A waveguide of width 4 with one bulge

x | 0 | 3 | 5 | 9 | 13 | 15 | 19 | 22
ceiling | 4 | 4 | 6 | 5 | 7 | 6 | 4 | 3
floor | 0 | 1 | 0 | −2 | −1 | −1 | 0 | −1

Two hard walls run straight between these heights, and level beyond them. Bound the eigenvalues λₙ of −∇² below the continuum.

Bounds are rounded outwards (lower ones down, upper ones up), and all levels with the potential V are rounded down. Gaps and percentages come from the printed numbers.

The continuum's edge is π²/16 = 0.6168503. A cross-section of width w costs at least V = π²/w², so the lowest level of −f″ + Vf is a lower bound. Trial states f(x) times the local transverse ground state instead see W = V + (π²(a² + ab + b²)/3 + (a − b)²/4)/w², where a and b are the floor's and ceiling's slopes. So every level of −f″ + Wf is an upper bound (Born–Huang).

x | w | a, b | Ww²
0 to 3 | 4 to 3 | 1/3, 0 | 28π²/27 + 1/36 = 10.26
3 to 5 | 3 to 6 | −1/2, 1 | 5π²/4 + 9/16 = 12.90
5 to 9 | 6 to 7 | −1/2, −1/4 | 55π²/48 + 1/64 = 11.32
9 to 13 | 7 to 8 | 1/4, 1/2 | 55π²/48 + 1/64 = 11.32
13 to 15 | 8 to 7 | 0, −1/2 | 13π²/12 + 1/16 = 10.75
15 to 19 | 7 to 4 | 1/4, −1/2 | 17π²/16 + 9/64 = 10.63
19 to 22 | 4 | −1/3, −1/3 | 10π²/9 = 10.97

At the energy edge − κ², the solution that decays on the left starts with f′/f = κ. By Sturm, a level lies lower exactly if f has a node or ends with f′/f < −κ. In unit steps, integrate with each step's least V at κ = 0.64, and with its largest W at κ = 0.58. The integration carries unrounded values.

to x | w there | least V | f′/f | largest W | f′/f
1 | 11/3 | 0.617 | 0.640 | 0.763 | 0.664
2 | 10/3 | 0.734 | 0.705 | 0.924 | 0.772
3 | 3 | 0.888 | 0.801 | 1.140 | 0.901
4 | 9/2 | 0.487 | 0.610 | 1.433 | 1.052
5 | 6 | 0.274 | 0.423 | 0.637 | 0.706
6 | 25/4 | 0.253 | 0.330 | 0.315 | 0.436
7 | 13/2 | 0.234 | 0.268 | 0.290 | 0.310
8 | 27/4 | 0.217 | 0.219 | 0.268 | 0.227
9 | 7 | 0.201 | 0.175 | 0.249 | 0.158
10 | 29/4 | 0.188 | 0.132 | 0.231 | 0.093
11 | 15/2 | 0.175 | 0.088 | 0.215 | 0.024
12 | 31/4 | 0.164 | 0.041 | 0.201 | −0.055
13 | 8 | 0.154 | −0.013 | 0.189 | −0.159
14 | 15/2 | 0.154 | −0.067 | 0.191 | −0.301
15 | 7 | 0.175 | −0.107 | 0.219 | −0.524
16 | 25/4 | 0.201 | −0.126 | 0.272 | −1.121
17 | 11/2 | 0.253 | −0.093 | 0.351 | node
18 | 19/4 | 0.326 | 0.024 | 0.471 | –
19 | 4 | 0.437 | 0.233 | 0.664 | –
20 | 4 | 0.617 | 0.493 | 0.685 | –
21 | 4 | 0.617 | 0.595 | 0.685 | –
22 | 4 | 0.617 | 0.627 | 0.685 | –

The first ends above −0.64 with no node, so no level is below 0.2072. The second has a node, so λ₁ ≤ 0.2805. These and finer steps give these levels, where with V only the first is a bound:

step | levels with V | with W
1 | 0.2195, 0.3453, 0.4978 | 0.2679, 0.4244, 0.61163
1/4 | 0.2269, 0.3608, 0.5230 | 0.2577, 0.4043, 0.5817
1/32 | 0.2292, 0.3656, 0.5308 | 0.2549, 0.3990, 0.5734

Cutting off a lead 1.5 widths down with a Robin wall of coefficient κ leaves a tail that costs at least its threshold minus κ². So λₙ is at least the smaller of that and the cut region's n-th level, which finite elements bound by Lehmann–Goerisch. The same functions, with tails that decay at the rate κ, give upper bounds. Binding is the edge minus the upper bound.

n | κ | lower | upper | binding/edge | gap/binding
1 | 0.6107 | 0.243708 | 0.243710 | 60.5% | 0.00054%
2 | 0.4814 | 0.385035 | 0.385036 | 37.6% | 0.00043%
3 | 0.244 | 0.557296 | 0.557298 | 9.65% | 0.0034%

Neumann cuts at x = 0 and 22 leave level 4 at or above 0.6929, so exactly three levels lie below the edge. Of the binding energies of the first three, in steps of 1/32, V gives 104%, 108% and 144%, and W gives 97%, 94% and 73%.